What an optimal T2′ certificate looks like

Example 1: the methyleneamidogen radical, in 6-31G*

The methyleneamidogen radical (CH₂N, SMILES C=[N]). Its nuclei are fixed at these points, in Å:
C 0 0 −0.485
N 0 0 0.729
H3 0 −0.911 −1.097
H4 0 0.911 −1.097
We keep 11 electrons in 30 localized ROHF/6-31G* orbitals of the doublet, and freeze 4 core electrons. Filled in Hartree–Fock: 1 = σ(C–N), 2 = πx(C–N), 3 = σ(C–H3), 4 = σ(C–H4), 5 = sp(N). Half filled: 6 = py(N). Empty: 7 = σ*(C–N), 8 = πx*(C–N), 9 = σ*(C–H3), 10 = σ*(C–H4). Outer (empty, and beyond the valence shells): 11–19 = s, px, py, pz, dxy, dyz, dz², dxz, dx²−y² on C; 20–28 = s, px, py, pz, dxy, dyz, dz², dxz, dx²−y² on N; 29 = s on H3; 30 = s on H4.

H is the Hamiltonian in these orbitals, defined by its integrals rounded to doubles, and E₀ is its lowest doublet energy, in this finite basis and not the continuum. Energies are in millihartree, measured from the Hartree–Fock energy, rounded to −93.41933 hartree. Hartree–Fock means the solution that our iterations reach, which need not be the lowest. Bounds are proved, rounding errors included, and other numbers are only computed. The bounds are rounded outwards, and the windows between them come from the printed numbers. A solve can stop short of its optimum, usually by under 0.1 millihartree, so two solves of the same program can differ slightly.

A lower bound L comes from a semidefinite program that writes H − L as a sum of squares, plus terms that vanish at this electron number and spin. The P, Q and G conditions supply the squares O†O in which O is a sum of terms a_p a_q (P), of terms a†_p a†_q (Q), or of terms a†_p a_q and a constant (G). The T2′ condition supplies (C + u)†(C + u) + (C + v)(C + v)†, whose three-body parts cancel. Here C is a sum of cubic terms a†_p a_q a_r, and u and v are sums of single annihilators. We take the state with S_z = S, and use the terms of T2′ that change S_z by ½. The dual program minimizes the energy over one- and two-electron density matrices that give the vanishing terms a zero mean and no allowed square a negative one. No real state need have these relaxed density matrices. A square's mean is a quadratic form in its coefficients, so each condition says that this form's matrix has no negative eigenvalue. To write it, we normal-order the terms with respect to Hartree–Fock, and count distinct products of spin-orbital operators as orthonormal.

An upper bound comes from a trial state, for which we try two or more choices of orbitals and starting point, suggested by a rough solve with T2′, and keep the most promising. Apart from the bound, we compute the state's second-order perturbation correction, from a random sample of its terms if there are too many to sum. After the rough solve, each solve starts near the trial state's density matrices or from an earlier solution, so a relaxed value that hardly affects the lower bound can stay too close to the trial state's.

A selected-CI trial state of about 2 million determinants in localized orbitals gives E₀ ≤ −288.5, and second-order perturbation theory would lower its energy by 1.5. P, Q and G give E₀ ≥ −365.7, so the window between the bounds is 77.2 wide. Adding T2′ gives E₀ ≥ −292.5, a window of 4.0.

Where the energy is. The pair energy of two occupied orbitals is the mean of the terms of H that move an electron from each into the empty orbitals.
pair (a selection) | in the trial state | relaxed, with P, Q and G | relaxed, with T2′ too
1,1: σ(C–N), σ(C–N) | −15.2 | −24.2 | −15.5
1,2: σ(C–N), πx(C–N) | −26.8 | −32.6 | −27.2
2,2: πx(C–N), πx(C–N) | −29.7 | −34.4 | −30.0
2,4: πx(C–N), σ(C–H4) | −12.0 | −14.8 | −12.2
2,5: πx(C–N), sp(N) | −18.7 | −20.9 | −19.0
2,6: πx(C–N), py(N) | −12.4 | −15.0 | −12.6
4,4: σ(C–H4), σ(C–H4) | −20.8 | −27.3 | −21.1
5,5: sp(N), sp(N) | −19.6 | −26.8 | −20.0

Where the slack is. The certificate isn't unique, since a conserved quantity such as N̂ times an annihilator can be moved between C and u and v. We move all of those out of C, which makes its coefficients traceless. A block's weight is the sum of its squared coefficients, its rank counts its orthogonal squares that weigh over 1 millihartree, and its slack is the mean of its squares in the trial state. The slacks add up to the window, apart from rounding. With T2′, the ranks can depend on how many squares our solver starts with, and need not be what the optimum requires. With P, Q and G alone:
block | rank | weight | slack
same-spin P | 516 | 54000 | 8.61
opposite-spin P | 584 | 68000 | 16.87
same-spin Q | 2 | 22 | 0.14
opposite-spin Q | 11 | 1100 | 3.29
spin-conserving G | 229 | 56000 | 38.43
spin-flip G | 176 | 16000 | 9.78
With T2′:
block | rank | weight | slack
same-spin P | 144 | 4200 | 0.01
opposite-spin P | 192 | 12000 | 0.07
same-spin Q | 0 | under 1 | 0.00
opposite-spin Q | 1 | 5.0 | 0.00
spin-conserving G | 19 | 3400 | 0.50
spin-flip G | 8 | 62 | 0.00
T2′ | 72 | 71000 | 3.32

Dressed annihilators. The Hartree–Fock state is annihilated by a_s if s is empty and by a†_s if s is filled. So call a_s the leading term of s, in u if s is empty and in v if it is filled. Let Z be the Gram matrix of the T2′ squares' coefficients, and let W be its block on the leading terms. Column s of Z W⁻¹ defines a square τ_s with the coefficient 1 on the leading term of s and 0 on the other leading terms. Here W is nearly singular, so in forming the τ_s we don't count the leading term of 6↓. With no repulsion, W could be f − μ on the empty orbitals and μ − f on the filled ones, for the Fock matrix f and a Fermi level μ. The table compares them, for the valence orbitals and one outer orbital of each type. It then gives, in thousandths, the trial state's mean of the leading term's square alone (n_s or 1 − n_s, for one spin), its mean of τ_s, and the mean of τ_s at the relaxed density matrices of P, Q and G, where a negative value is a violation. We start the solver with each W_ss near |f_ss − μ|. We stop it once the bound has settled, so a W_ss that hardly affects the bound can still be well off its optimal value.
orbital (a selection) | f_ss | W_ss | leading term alone | τ_s | τ_s, relaxed
1↑ σ(C–N) | −1138 | 748 | 13.2 | 0.23 | −8.5
1↓ σ(C–N) | −1080 | 606 | 15.2 | 0.29 | −9.0
2↑ πx(C–N) | −484 | 235 | 44.7 | 0.59 | −14.2
2↓ πx(C–N) | −465 | 129 | 51.4 | 0.86 | −0.6
3↑ σ(C–H3) | −742 | 435 | 15.9 | 0.26 | −7.7
3↓ σ(C–H3) | −714 | 349 | 23.9 | 0.46 | −12.1
4↑ σ(C–H4) | −742 | 435 | 15.9 | 0.26 | −7.7
4↓ σ(C–H4) | −714 | 349 | 23.9 | 0.46 | −12.1
5↑ sp(N) | −694 | 386 | 15.9 | 0.41 | −5.6
5↓ sp(N) | −610 | 195 | 19.3 | 0.62 | 4.1
6↑ py(N) | −461 | 150 | 23.3 | 0.55 | 8.1
6↓ py(N) | 163 | 13 | 25.4 | – | –
7↑ σ*(C–N) | 943 | 669 | 11.8 | 0.14 | −4.9
7↓ σ*(C–N) | 975 | 782 | 10.9 | 0.11 | −3.9
8↑ πx*(C–N) | 241 | 48 | 43.5 | 1.14 | −9.6
8↓ πx*(C–N) | 258 | 146 | 41.7 | 0.47 | −9.0
9↑ σ*(C–H3) | 619 | 411 | 13.8 | 0.18 | −4.8
9↓ σ*(C–H3) | 646 | 503 | 10.3 | 0.11 | −1.9
10↑ σ*(C–H4) | 619 | 412 | 13.8 | 0.19 | −4.8
10↓ σ*(C–H4) | 646 | 503 | 10.3 | 0.11 | −1.9
11↑ outer s(C) | 1016 | 852 | 1.3 | 0.04 | −0.4
12↑ outer px(C) | 747 | 571 | 2.5 | 0.06 | −0.4
15↑ outer dxy(C) | 1933 | 1679 | 1.6 | 0.03 | −1.0
20↑ outer s(N) | 1518 | 1277 | 3.3 | 0.04 | −0.5
21↑ outer px(N) | 993 | 775 | 2.7 | 0.06 | −0.5
24↑ outer dxy(N) | 1998 | 1733 | 2.8 | 0.03 | −1.3
29↑ outer s(H3) | 893 | 716 | 1.6 | 0.04 | 0.2

Off the diagonal, for spin up:
orbitals (a selection) | f_st | W_st
1,5 (occupied) | −215 | 195
1,4 (occupied) | −92 | 78
3,4 (occupied) | −90 | 79
4,6 (occupied) | −61 | 40
18,27 (empty) | 535 | 496
16,25 (empty) | 470 | 447
20,26 (empty) | 451 | 420
9,29 (empty) | 400 | 322

Double excitations. If the state has the amplitude t on the excitation i↑ j↓ → a↑ b↓, then to first order τ_a needs the term −t a†_b↓ a_j↓ a_i↑ and τ_i the term t a†_j↓ a_b↓ a_a↑, in order to vanish on it. First-order perturbation theory with the diagonal of f gives t = −(ai|bj)/Δ, where Δ = f_aa + f_bb − f_ii − f_jj. The trial state's counterpart is ⟨a†_a↑ a†_b↓ a_j↓ a_i↑⟩.
i,j → a,b (a selection) | (ai|bj) | Δ | first-order t | trial state | coefficient in τ_a | in τ_i
1,1 → 7,7: σ(C–N), σ(C–N) → σ*(C–N), σ*(C–N) | 155 | 4136 | −0.037 | −0.042 | 0.043 | −0.039
1,2 → 7,8: σ(C–N), πx(C–N) → σ*(C–N), πx*(C–N) | 117 | 2804 | −0.042 | −0.043 | 0.048 | −0.041
1,2 → 8,7: σ(C–N), πx(C–N) → πx*(C–N), σ*(C–N) | 28 | 2819 | −0.010 | −0.019 | 0.022 | −0.013
2,1 → 8,7: πx(C–N), σ(C–N) → πx*(C–N), σ*(C–N) | 117 | 2780 | −0.042 | −0.043 | 0.060 | −0.044
2,2 → 8,8: πx(C–N), πx(C–N) → πx*(C–N), πx*(C–N) | 153 | 1448 | −0.106 | −0.147 | 0.194 | −0.145
2,3 → 8,6: πx(C–N), σ(C–H3) → πx*(C–N), py(N) | 34 | 1602 | −0.021 | −0.029 | 0.029 | −0.024
3,2 → 9,8: σ(C–H3), πx(C–N) → σ*(C–H3), πx*(C–N) | 39 | 2084 | −0.019 | −0.021 | 0.024 | −0.014
3,3 → 9,9: σ(C–H3), σ(C–H3) → σ*(C–H3), σ*(C–H3) | 149 | 2721 | −0.055 | −0.072 | 0.071 | −0.060
4,4 → 10,6: σ(C–H4), σ(C–H4) → σ*(C–H4), py(N) | 24 | 2238 | −0.011 | −0.019 | 0.013 | −0.022
4,4 → 30,30: σ(C–H4), σ(C–H4) → outer s(H4), outer s(H4) | 67 | 3250 | −0.021 | −0.023 | 0.021 | −0.019
5,5 → 8,8: sp(N), sp(N) → πx*(C–N), πx*(C–N) | 57 | 1803 | −0.032 | −0.040 | 0.044 | −0.058
5,5 → 20,23: sp(N), sp(N) → outer s(N), outer pz(N) | 62 | 3871 | −0.016 | −0.022 | 0.023 | −0.015
5,5 → 23,23: sp(N), sp(N) → outer pz(N), outer pz(N) | 67 | 3392 | −0.020 | −0.027 | 0.028 | −0.018
5,5 → 25,6: sp(N), sp(N) → outer dyz(N), py(N) | 66 | 3797 | −0.017 | −0.023 | 0.025 | −0.023
6,1 → 7,6: py(N), σ(C–N) → σ*(C–N), py(N) | −36 | 2647 | 0.014 | 0.023 | −0.022 | 0.022
6,1 → 22,7: py(N), σ(C–N) → outer py(N), σ*(C–N) | 69 | 3516 | −0.020 | −0.020 | 0.022 | −0.013
6,2 → 8,6: py(N), πx(C–N) → πx*(C–N), py(N) | −16 | 1330 | 0.012 | 0.063 | −0.069 | 0.061
6,2 → 10,8: py(N), πx(C–N) → σ*(C–H4), πx*(C–N) | 36 | 1803 | −0.020 | −0.019 | 0.025 | −0.029
6,2 → 22,8: py(N), πx(C–N) → outer py(N), πx*(C–N) | 58 | 2184 | −0.027 | −0.021 | 0.026 | −0.011
6,3 → 9,6: py(N), σ(C–H3) → σ*(C–H3), py(N) | −23 | 1957 | 0.012 | 0.031 | −0.021 | 0.022
6,3 → 9,9: py(N), σ(C–H3) → σ*(C–H3), σ*(C–H3) | 30 | 2440 | −0.012 | −0.020 | 0.022 | −0.016
6,5 → 22,20: py(N), sp(N) → outer py(N), outer s(N) | 75 | 3622 | −0.021 | −0.022 | 0.024 | −0.015
6,5 → 22,23: py(N), sp(N) → outer py(N), outer pz(N) | 55 | 3120 | −0.018 | −0.022 | 0.023 | −0.017
6,5 → 28,6: py(N), sp(N) → outer dx²−y²(N), py(N) | −70 | 3236 | 0.022 | 0.024 | −0.027 | 0.024

Other terms. These are the largest coefficients of a†_p↓ a_q↓ a_r↑ in some of the τ_s for spin up. Before each we give the integral (sr|pq), to which its product with a†_s contributes.

τ_3, led by σ(C–H3):
p,q,r | (sr|pq) | coefficient
29,9,29: outer s(H3), σ*(C–H3), outer s(H3) | −71 | 0.18
29,29,3: outer s(H3), outer s(H3), σ(C–H3) | 482 | −0.18
29,29,9: outer s(H3), outer s(H3), σ*(C–H3) | −103 | 0.17
9,9,3: σ*(C–H3), σ*(C–H3), σ(C–H3) | 628 | −0.14
29,9,9: outer s(H3), σ*(C–H3), σ*(C–H3) | −31 | 0.13
9,16,3: σ*(C–H3), outer dyz(C), σ(C–H3) | 61 | −0.10
3,6,3: σ(C–H3), py(N), σ(C–H3) | 64 | −0.08
9,19,3: σ*(C–H3), outer dx²−y²(C), σ(C–H3) | −47 | 0.08

τ_9, led by σ*(C–H3):
p,q,r | (sr|pq) | coefficient
9,9,9: σ*(C–H3), σ*(C–H3), σ*(C–H3) | 630 | 0.09
29,9,29: outer s(H3), σ*(C–H3), outer s(H3) | 85 | 0.08
29,29,6: outer s(H3), outer s(H3), py(N) | −58 | −0.08
9,3,3: σ*(C–H3), σ(C–H3), σ(C–H3) | 149 | 0.07
3,9,3: σ(C–H3), σ*(C–H3), σ(C–H3) | 149 | 0.07
29,29,3: outer s(H3), outer s(H3), σ(C–H3) | −103 | −0.07
29,3,29: outer s(H3), σ(C–H3), outer s(H3) | −71 | −0.07
3,3,6: σ(C–H3), σ(C–H3), py(N) | −42 | −0.07

How the squares rebuild H. The term a†_s↑ a†_p↓ a_q↓ a_r↑ has the coefficient (sr|pq) in H. The T2′ squares supply it through products of a cubic term with a single operator from u or v, which can carry any of the four indices, and through products of two cubic terms. Up to rounding, the parts in each row add up to the integral.
integral (a selection) | value | single s | single r | single p | single q | two cubic terms | P | Q and G
(1,2|1,2) | 78 | 28 | 6 | 27 | 5 | 8 | 1 | 3
(1,7|1,7) | 155 | 28 | 34 | 23 | 39 | 9 | 3 | 20
(2,8|2,8) | 153 | 36 | 9 | 20 | 26 | 41 | 2 | 18
(5,6|5,6) | 85 | 42 | 3 | 26 | 3 | 4 | 1 | 5
(6,22|6,22) | 107 | 4 | 37 | 0 | 42 | 5 | 8 | 11
(6,24|6,24) | 90 | 2 | 40 | 0 | 31 | 1 | 9 | 6
(9,29|9,29) | 85 | −2 | −6 | −1 | −4 | −3 | 102 | 0
(11,12|11,12) | 84 | 3 | 0 | 3 | −1 | 13 | 64 | 2

Example 2: TiCN⁻ (triplet), in 6-31G

The definitions and methods carry over from above, with every symbol now referring to this example.

TiCN⁻. Its nuclei are fixed at these points, in Å:
Ti 0 0 −0.995
C 0 0 1.055
N 0 0 2.225
We keep 14 electrons in 34 localized ROHF/6-31G orbitals of the triplet, and freeze 22 core electrons. Filled in Hartree–Fock: 1 = s(Ti), 2 = sp(C), 3 = σ(C–N), 4 = πx(C–N), 5 = πy(C–N), 6 = sp(N). Half filled: 7 = dyz(Ti), 8 = dxz(Ti). Empty: 9 = dxy(Ti), 10 = dx²−y²(Ti), 11 = dz²(Ti), 12 = σ*(C–N), 13 = πx*(C–N), 14 = πy*(C–N). Outer (empty, and beyond the valence shells): 15–26 = s, px, py, pz, px′, py′, pz′, dxy, dyz, dz², dxz, dx²−y² on Ti; 27–30 = s, px, py, pz on C; 31–34 = s, px, py, pz on N.

H is the Hamiltonian in these orbitals, defined by its integrals rounded to doubles, and E₀ is its lowest triplet energy, in this finite basis and not the continuum. Energies are in millihartree, measured from the Hartree–Fock energy, rounded to −940.61138 hartree.

A selected-CI trial state of about 2 million determinants in localized orbitals gives E₀ ≤ −272.1, and second-order perturbation theory would lower its energy by 3.6. P, Q and G give E₀ ≥ −367.2, so the window between the bounds is 95.1 wide. Adding T2′ gives E₀ ≥ −282.3, a window of 10.2.

Where the energy is.
pair (a selection) | in the trial state | relaxed, with P, Q and G | relaxed, with T2′ too
1,1: s(Ti), s(Ti) | −19.3 | −21.3 | −20.0
2,2: sp(C), sp(C) | −12.4 | −21.0 | −13.0
3,3: σ(C–N), σ(C–N) | −8.5 | −13.9 | −8.8
3,5: σ(C–N), πy(C–N) | −16.9 | −21.6 | −17.3
4,4: πx(C–N), πx(C–N) | −21.2 | −23.7 | −21.5
4,5: πx(C–N), πy(C–N) | −33.9 | −40.4 | −34.4
5,6: πy(C–N), sp(N) | −12.4 | −16.0 | −13.0
6,6: sp(N), sp(N) | −12.3 | −18.9 | −12.8

Where the slack is. With P, Q and G alone:
block | rank | weight | slack
same-spin P | 609 | 40000 | 7.75
opposite-spin P | 677 | 47000 | 14.78
same-spin Q | 2 | 150 | 0.62
opposite-spin Q | 15 | 1300 | 6.10
spin-conserving G | 280 | 31000 | 56.42
spin-flip G | 204 | 6700 | 9.38
With T2′:
block | rank | weight | slack
same-spin P | 268 | 6500 | 0.05
opposite-spin P | 277 | 11000 | 0.30
same-spin Q | 0 | under 1 | 0.00
opposite-spin Q | 2 | 210 | 0.09
spin-conserving G | 24 | 2100 | 0.96
spin-flip G | 23 | 200 | 0.00
T2′ | 78 | 38000 | 8.70

Dressed annihilators. Here W is nearly singular, so in forming the τ_s we don't count the leading terms of 7↑, 8↑, 9↑, 10↑, 16↑, 17↑ and 1↓.
orbital (a selection) | f_ss | W_ss | leading term alone | τ_s | τ_s, relaxed
1↑ s(Ti) | −63 | 59 | 79.6 | 7.07 | −56.7
1↓ s(Ti) | −52 | 30 | 83.7 | – | –
2↑ sp(C) | −386 | 221 | 24.1 | 2.48 | −32.5
2↓ sp(C) | −374 | 194 | 22.1 | 2.01 | −35.8
3↑ σ(C–N) | −974 | 731 | 9.4 | 0.44 | −7.1
3↓ σ(C–N) | −972 | 704 | 9.3 | 0.45 | −7.1
4↑ πx(C–N) | −288 | 182 | 37.7 | 1.44 | −19.1
4↓ πx(C–N) | −281 | 153 | 38.7 | 1.63 | −20.9
5↑ πy(C–N) | −288 | 182 | 37.7 | 1.44 | −19.1
5↓ πy(C–N) | −281 | 153 | 38.7 | 1.62 | −20.9
6↑ sp(N) | −431 | 233 | 12.8 | 1.14 | −10.7
6↓ sp(N) | −428 | 203 | 12.8 | 1.14 | −10.1
7↑ dyz(Ti) | −220 | 8 | 504.9 | – | –
7↓ dyz(Ti) | 454 | 18 | 4.0 | 3.17 | 0.8
8↑ dxz(Ti) | −220 | 8 | 507.3 | – | –
8↓ dxz(Ti) | 454 | 18 | 4.0 | 3.00 | 0.6
9↑ dxy(Ti) | 349 | 0 | 495.3 | – | –
9↓ dxy(Ti) | 399 | 12 | 2.3 | 2.36 | 1.7
10↑ dx²−y²(Ti) | 349 | 0 | 492.7 | – | –
10↓ dx²−y²(Ti) | 399 | 12 | 2.3 | 2.43 | 1.8
11↑ dz²(Ti) | 461 | 85 | 21.6 | 10.69 | −0.5
11↓ dz²(Ti) | 497 | 130 | 9.8 | 2.63 | −5.0
12↑ σ*(C–N) | 1263 | 897 | 9.9 | 0.33 | −6.4
12↓ σ*(C–N) | 1265 | 902 | 9.9 | 0.30 | −6.0
13↑ πx*(C–N) | 480 | 191 | 39.1 | 1.78 | −26.6
13↓ πx*(C–N) | 496 | 184 | 35.5 | 1.48 | −15.2
14↑ πy*(C–N) | 480 | 191 | 39.1 | 1.78 | −26.6
14↓ πy*(C–N) | 496 | 184 | 35.5 | 1.50 | −15.2
15↑ outer s(Ti) | 334 | 139 | 6.7 | 0.55 | −1.5
16↑ outer px(Ti) | 305 | 86 | 27.5 | – | –
22↑ outer dxy(Ti) | 1293 | 853 | 2.1 | 0.09 | −1.2
27↑ outer s(C) | 1161 | 829 | 3.5 | 0.60 | −0.1
28↑ outer px(C) | 1008 | 681 | 2.9 | 0.19 | −1.2
31↑ outer s(N) | 1687 | 1301 | 3.5 | 0.14 | −0.4
32↑ outer px(N) | 1190 | 831 | 3.1 | 0.17 | −1.2

Off the diagonal, for spin up:
orbitals (a selection) | f_st | W_st
3,6 (occupied) | −172 | 149
2,3 (occupied) | −102 | 89
1,2 (occupied) | −97 | 67
1,3 (occupied) | −55 | 44
18,24 (empty) | 282 | 265
12,30 (empty) | −244 | −212
12,27 (empty) | −214 | −180
12,34 (empty) | −212 | −177

Double excitations.
i,j → a,b (a selection) | (ai|bj) | Δ | first-order t | trial state | coefficient in τ_a | in τ_i
1,1 → 15,15: s(Ti), s(Ti) → outer s(Ti), outer s(Ti) | 26 | 794 | −0.033 | −0.041 | 0.070 | −0.035
1,1 → 16,16: s(Ti), s(Ti) → outer px(Ti), outer px(Ti) | 49 | 737 | −0.066 | −0.127 | – | −0.155
1,1 → 16,19: s(Ti), s(Ti) → outer px(Ti), outer px′(Ti) | 3 | 687 | −0.004 | −0.049 | – | −0.039
1,1 → 19,16: s(Ti), s(Ti) → outer px′(Ti), outer px(Ti) | 3 | 696 | −0.004 | −0.042 | −0.063 | −0.013
1,2 → 17,17: s(Ti), sp(C) → outer py(Ti), outer py(Ti) | −4 | 1059 | 0.004 | 0.020 | – | 0.025
2,1 → 11,15: sp(C), s(Ti) → dz²(Ti), outer s(Ti) | −11 | 1244 | 0.009 | 0.018 | −0.035 | 0.026
2,1 → 16,16: sp(C), s(Ti) → outer px(Ti), outer px(Ti) | −4 | 1060 | 0.004 | 0.021 | – | 0.030
2,2 → 11,11: sp(C), sp(C) → dz²(Ti), dz²(Ti) | 31 | 1718 | −0.018 | −0.022 | 0.048 | −0.022
2,2 → 13,13: sp(C), sp(C) → πx*(C–N), πx*(C–N) | 52 | 1736 | −0.030 | −0.035 | 0.046 | −0.048
3,3 → 12,12: σ(C–N), σ(C–N) → σ*(C–N), σ*(C–N) | 152 | 4474 | −0.034 | −0.039 | 0.036 | −0.037
3,4 → 13,12: σ(C–N), πx(C–N) → πx*(C–N), σ*(C–N) | 28 | 3000 | −0.009 | −0.017 | 0.017 | −0.014
3,5 → 12,14: σ(C–N), πy(C–N) → σ*(C–N), πy*(C–N) | 115 | 3014 | −0.038 | −0.037 | 0.035 | −0.035
4,3 → 12,13: πx(C–N), σ(C–N) → σ*(C–N), πx*(C–N) | 28 | 3019 | −0.009 | −0.017 | 0.013 | −0.017
4,3 → 13,12: πx(C–N), σ(C–N) → πx*(C–N), σ*(C–N) | 115 | 3005 | −0.038 | −0.037 | 0.038 | −0.039
4,4 → 13,8: πx(C–N), πx(C–N) → πx*(C–N), dxz(Ti) | 23 | 1503 | −0.015 | −0.024 | 0.015 | −0.029
4,4 → 13,13: πx(C–N), πx(C–N) → πx*(C–N), πx*(C–N) | 151 | 1545 | −0.098 | −0.118 | 0.115 | −0.118
4,5 → 13,14: πx(C–N), πy(C–N) → πx*(C–N), πy*(C–N) | 121 | 1545 | −0.078 | −0.076 | 0.081 | −0.082
5,4 → 13,14: πy(C–N), πx(C–N) → πx*(C–N), πy*(C–N) | 15 | 1545 | −0.010 | −0.030 | 0.024 | −0.026
5,5 → 33,33: πy(C–N), πy(C–N) → outer py(N), outer py(N) | 61 | 2951 | −0.021 | −0.018 | 0.023 | −0.012
6,5 → 31,14: sp(N), πy(C–N) → outer s(N), πy*(C–N) | 53 | 2895 | −0.018 | −0.017 | 0.018 | −0.017
6,6 → 13,13: sp(N), sp(N) → πx*(C–N), πx*(C–N) | 51 | 1835 | −0.028 | −0.032 | 0.034 | −0.051
6,6 → 31,31: sp(N), sp(N) → outer s(N), outer s(N) | 87 | 4236 | −0.021 | −0.026 | 0.027 | −0.015
6,6 → 31,34: sp(N), sp(N) → outer s(N), outer pz(N) | 58 | 3669 | −0.016 | −0.021 | 0.022 | −0.004
6,6 → 34,34: sp(N), sp(N) → outer pz(N), outer pz(N) | 72 | 3104 | −0.023 | −0.031 | 0.032 | −0.018

Other terms.

τ_3, led by σ(C–N):
p,q,r | (sr|pq) | coefficient
3,3,3: σ(C–N), σ(C–N), σ(C–N) | 855 | −0.13
12,12,3: σ*(C–N), σ*(C–N), σ(C–N) | 748 | −0.09
6,6,6: sp(N), sp(N), sp(N) | 23 | 0.07
34,34,6: outer pz(N), outer pz(N), sp(N) | 5 | 0.06
9,9,3: dxy(Ti), dxy(Ti), σ(C–N) | 191 | 0.05
10,10,3: dx²−y²(Ti), dx²−y²(Ti), σ(C–N) | 191 | 0.05
4,4,3: πx(C–N), πx(C–N), σ(C–N) | 576 | −0.04
5,5,3: πy(C–N), πy(C–N), σ(C–N) | 576 | −0.04

τ_4, led by πx(C–N):
p,q,r | (sr|pq) | coefficient
6,6,13: sp(N), sp(N), πx*(C–N) | −168 | 0.17
32,32,4: outer px(N), outer px(N), πx(C–N) | 438 | −0.14
32,32,13: outer px(N), outer px(N), πx*(C–N) | −119 | 0.12
9,9,4: dxy(Ti), dxy(Ti), πx(C–N) | 191 | 0.12
10,10,4: dx²−y²(Ti), dx²−y²(Ti), πx(C–N) | 191 | 0.12
28,28,13: outer px(C), outer px(C), πx*(C–N) | 85 | −0.12
4,13,13: πx(C–N), πx*(C–N), πx*(C–N) | 151 | −0.12
31,31,13: outer s(N), outer s(N), πx*(C–N) | −103 | 0.11

τ_11, led by dz²(Ti):
p,q,r | (sr|pq) | coefficient
8,8,11: dxz(Ti), dxz(Ti), dz²(Ti) | 609 | 0.48
7,7,11: dyz(Ti), dyz(Ti), dz²(Ti) | 609 | 0.48
9,9,11: dxy(Ti), dxy(Ti), dz²(Ti) | 582 | 0.45
10,10,11: dx²−y²(Ti), dx²−y²(Ti), dz²(Ti) | 582 | 0.45
25,8,11: outer dxz(Ti), dxz(Ti), dz²(Ti) | −149 | −0.44
23,7,11: outer dyz(Ti), dyz(Ti), dz²(Ti) | −149 | −0.44
24,11,11: outer dz²(Ti), dz²(Ti), dz²(Ti) | −157 | −0.43
11,11,11: dz²(Ti), dz²(Ti), dz²(Ti) | 641 | 0.42

τ_12, led by σ*(C–N):
p,q,r | (sr|pq) | coefficient
6,6,6: sp(N), sp(N), sp(N) | 54 | 0.08
34,34,6: outer pz(N), outer pz(N), sp(N) | 36 | 0.06
3,3,2: σ(C–N), σ(C–N), sp(C) | 54 | 0.05
11,11,2: dz²(Ti), dz²(Ti), sp(C) | −38 | −0.04
12,12,2: σ*(C–N), σ*(C–N), sp(C) | 32 | 0.04
8,8,2: dxz(Ti), dxz(Ti), sp(C) | −35 | −0.04
7,7,2: dyz(Ti), dyz(Ti), sp(C) | −35 | −0.04
2,2,2: sp(C), sp(C), sp(C) | −58 | −0.04

How the squares rebuild H.
integral (a selection) | value | single s | single r | single p | single q | two cubic terms | P | Q and G
(3,5|3,5) | 73 | 21 | 5 | 21 | 5 | 5 | 0 | 16
(3,5|12,14) | 52 | 14 | 10 | 10 | 12 | 7 | 0 | 0
(3,12|3,12) | 152 | 25 | 36 | 25 | 36 | 1 | 1 | 29
(4,13|4,13) | 151 | 23 | 23 | 21 | 23 | 24 | 1 | 36
(5,6|31,33) | 45 | 15 | 13 | 13 | 0 | 5 | 0 | 0
(7,23|8,25) | 95 | 0 | 40 | 0 | 38 | 10 | 6 | 1
(7,23|11,24) | 101 | 0 | 48 | 1 | 47 | 7 | −3 | 1
(8,25|8,25) | 118 | 0 | 52 | 0 | 40 | 10 | 16 | 1
(8,25|10,26) | 98 | 0 | 43 | 0 | 39 | 12 | 3 | 1
(9,22|9,22) | 126 | 0 | 77 | 0 | 46 | 10 | −9 | 1
(11,24|11,24) | 122 | 1 | 60 | 1 | 47 | 1 | 12 | 1